Quenched free energy of a disordered directed polymer on three lanes

A directed path runs along three lanes, and at each step stays, with weight x, or moves to an adjacent lane. It then gains the weight u, v or w of the lane it is in. Steps are independently of type A with (u, v) = (1, 4) or B with (u, v) = (4, 1), with probabilities 2/3 and 1/3, and x = 4 and w = 1 throughout. Bound γ = lim ⟨ln Z⟩/N = −βf per step.

Bounds are rounded outwards (lower ones down, upper ones up), as are the least and greatest ratios below. Gaps come from the printed numbers.

The state is the lane. From the old state (row) to the new (column), the transfer matrices are A = [4 4 0; 1 16 1; 0 4 4] and B = [16 1 0; 4 4 1; 0 1 4].

By Jensen, averaging Z itself bounds γ from above: (2/3)A + (1/3)B = [8 3 0; 2 12 1; 0 3 4] has the characteristic polynomial λ³ − 24λ² + 167λ − 336 and top eigenvalue (17 + √97)/2 ≈ 13.4244, so γ ≤ 2.5971. Multiplying each type's matrix by some c > 0 only adds ⟨ln c⟩ to γ, but can improve this annealed bound (Morita). Annealing shifts the types' frequencies to 0.791 and 0.209, and c = (2, 3) counters that. It gives [64 19 0; 16 76 7; 0 19 28]/3, with eigenvalue 29.9635, and subtracting (2/3) ln 2 + (1/3) ln 3 leaves γ ≤ 2.5717. Such weights on runs of 2, 3 and 4 steps give 2.5579, 2.55590 and 2.55550. From below, ln Z is convex in the entries' logarithms, so each entry may be replaced by its geometric mean: [6.34960 2.51984 0; 1.58740 10.0794 1; 0 2.51984 4] has eigenvalue 11.2444, and γ ≥ 2.4198.

End the product of matrices with the column e = (1, 3, 1), which doesn't change γ. A step M after the k steps W multiplies Z by a weighted mean of the ratios of WMe's components to We's, whatever came earlier. So the mean logarithms of the least and greatest ratio bound γ.
k = 0: Ae = (16, 50, 16): 16 to 50/3; Be = (19, 17, 7): 17/3 to 19. So (2/3) ln 16 + (1/3) ln(17/3) ≤ γ ≤ (2/3) ln(50/3) + (1/3) ln 19, or 2.426 ≤ γ ≤ 2.858.
k = 1: AAe = (264, 832, 264): 33/2 to 416/25; ABe = (144, 298, 96): 149/25 to 9; BAe = (306, 280, 114): 306/19 to 280/17; BBe = (321, 151, 45): 45/7 to 321/19. So (4/9) ln(33/2) + (2/9) ln(149/25) + (2/9) ln(306/19) + (1/9) ln(45/7) ≤ γ ≤ (4/9) ln(416/25) + (2/9) ln 9 + (2/9) ln(280/17) + (1/9) ln(321/19), or 2.466 ≤ γ ≤ 2.675.
k = 2: AAAe = (4384, 13840, 4384): 548/33 to 865/52; AABe = (1768, 5008, 1576): 197/33 to 221/33; ABAe = (2344, 4900, 1576): 293/18 to 16.443; ABBe = (1888, 2782, 784): 49/6 to 118/9; BAAe = (5056, 4648, 1888): 16.522 to 83/5; BABe = (2602, 1864, 682): 341/57 to 8.504; BBAe = (5176, 2458, 736): 16.124 to 736/45; BBBe = (5287, 1933, 331): 331/45 to 16.471. The unrounded ratios give 2.493 ≤ γ ≤ 2.606.
k = 3: AAAAe = (72896, 230208, 72896): 16.627 to 16.634; AAABe = (27104, 83472, 26336): 823/137 to 847/137; AABAe = (28976, 82320, 25904): 16.389 to 16.438; AABBe = (18680, 47184, 14264): 9.050 to 10.566; ABAAe = (38816, 81312, 26144): 16.559 to 16.595; ABABe = (17864, 33108, 10184): 6.461 to 7.622; ABBAe = (30536, 45240, 12776): 16.173 to 1597/98; ABBBe = (28880, 36546, 9056): 566/49 to 15.297; BAAAe = (83984, 77280, 31376): 16.610 to 1380/83; BAABe = (33296, 28680, 11312): 707/118 to 6.586; BABAe = (42404, 30552, 11204): 16.296 to 16.429; BABBe = (32990, 19464, 5918): 269/31 to 12.679; BBAAe = (85544, 40704, 12200): 16.527 to 1525/92; BBABe = (43496, 18546, 4592): 287/46 to 8.404; BBBAe = (85274, 31272, 5402): 16.128 to 16.321; BBBBe = (86525, 29211, 3257): 9.839 to 16.366. The unrounded ratios give 2.522 ≤ γ ≤ 2.578.

Gaps are relative to the plain annealed bound's excess over the last row's midpoint, 0.0417.
k | sequences | γ ≥ | γ ≤ | gap | time
3 | 16 | 2.522 | 2.578 | 134% | <0.01 s
4 | 32 | 2.539 | 2.566 | 65% | <0.01 s
5 | 64 | 2.547 | 2.560 | 31% | <0.01 s
6 | 128 | 2.5520 | 2.5574 | 13% | <0.01 s
7 | 256 | 2.5538 | 2.5563 | 6.0% | <0.01 s
8 | 512 | 2.5547 | 2.5558 | 2.6% | <0.01 s
10 | 2,048 | 2.55526 | 2.55548 | 0.53% | 0.01 s
12 | 8,192 | 2.555370 | 2.555412 | 0.10% | 0.05 s
14 | 32,768 | 2.5553917 | 2.5553999 | 0.020% | 0.2 s
16 | 131,072 | 2.5553959 | 2.5553976 | 0.0041% | 0.8 s
18 | 524,288 | 2.55539679 | 2.55539711 | 0.00077% | 3 s

The periodic chain ABA = [340 656 36; 386 1456 146; 84 464 100] grows at 2.4780 per step, below γ. Long pure stretches, with eigenvalues 10 + 2√11 and 16.3266, give 2.8052, above γ.